An electron in a fourfold-symmetric island with 10 facets

In nm, the crystal is cut out by z ≥ 0, x ≤ 3, z ≤ 2 and x + y + 3z ≤ 8, with their images under x → −x, y → −y and x ↔ y. Bound the lowest eigenvalue λ of the continuum −∇² with hard walls, and the confinement energy 38.1λ/m meV for an effective mass of m = 0.25 electron masses.

Bounds are rounded outwards (lower ones down, upper ones up). Gaps, percentages and energies in meV come from the printed bounds.

facet | copies | corners | area | distance from (0, 0, 1) | copies×area/distance
z = 0 | 1 | (−3, −3, 0), (3, −3, 0), (3, 3, 0), (−3, 3, 0) | 36 | 1 | 36
x = 3 | 4 | (3, −3, 0), (3, 3, 0), (3, 3, 2/3), (3, 0, 5/3), (3, −3, 2/3) | 7 | 3 | 28/3
z = 2 | 1 | (0, −2, 2), (2, 0, 2), (0, 2, 2), (−2, 0, 2) | 8 | 1 | 8
x + y + 3z = 8 | 4 | (2, 0, 2), (3, 0, 5/3), (3, 3, 2/3), (0, 3, 5/3), (0, 2, 2) | 7√11/3 | 5√11/11 | 308/15

The volume is 12 + 28 + 8/3 + 140/9 = 524/9, and a ball of that volume has a lower level (Faber–Krahn), so λ ≥ 1.707. A trial state that is constant on scaled copies of the surface gives λ ≤ π²Σ(area/distance)/(3×volume) ≈ π²×73.867/(3×58.222), at most 4.174.

The section at height z has the area S = 36 for 0 ≤ z ≤ 2/3, 28 + 24z − 18z² for 2/3 ≤ z ≤ 5/3 and 128 − 96z + 18z² for 5/3 ≤ z ≤ 2. By Faber–Krahn in the plane it costs at least V = (2.4048255…)²π/S, so the lowest level of −f″ + Vf is a lower bound. With each slab's least V, integrate −f″ + Vf = 3.04f downwards from f(2) = 0:

down to z | largest S | V ≥ | −f′/f
1.9 | 10.58 | 1.71 | 9.96
1.8 | 13.52 | 1.34 | 4.89
1.7 | 16.82 | 1.08 | 3.14
1.6 | 20.32 | 0.894 | 2.22
1.5 | 23.50 | 0.773 | 1.63
1.4 | 26.32 | 0.690 | 1.20
1.3 | 28.78 | 0.631 | 0.851
1.2 | 30.88 | 0.588 | 0.556
1.1 | 32.62 | 0.556 | 0.290
1 | 34.00 | 0.534 | 0.036
0.9 | 35.02 | 0.518 | −0.218
0.8 | 35.68 | 0.509 | −0.484
0.7 | 35.98 | 0.504 | −0.777
0.6 | 36.00 | 0.504 | −1.12
0.5 | 36.00 | 0.504 | −1.55
0.4 | 36.00 | 0.504 | −2.14
0.3 | 36.00 | 0.504 | −3.06
0.2 | 36.00 | 0.504 | −4.80
0.1 | 36.00 | 0.504 | −9.79
0 | 36.00 | 0.504 | −825

With no node, λ ≥ 3.04. Among states even under x → −x and y → −y, Liu's Crouzeix–Raviart bound (11074 faces) puts the first two levels above 2.85 and 4.57. Given the second, Lehmann–Goerisch turns each Ritz upper bound into a lower one, here with polynomials on 66 tetrahedra:

degree | functions | lower | upper | gap/upper | time
2 | 78 | 3.05 | 3.37 | 9.5% | 20 ms
3 | 273 | 3.264 | 3.275 | 0.34% | 40 ms
4 | 660 | 3.2697 | 3.2730 | 0.10% | 90 ms
6 | 2274 | 3.27167 | 3.27229 | 0.019% | 0.4 s

With 3.27167 ≤ λ ≤ 3.27229, the energy is 498.602 to 498.697 meV, of which Faber–Krahn proves 52% and the slices 93%. The lowest level that is odd under x → −x lies in [4.4077, 4.4152], by the same method, so it is 173.0 to 174.3 meV higher.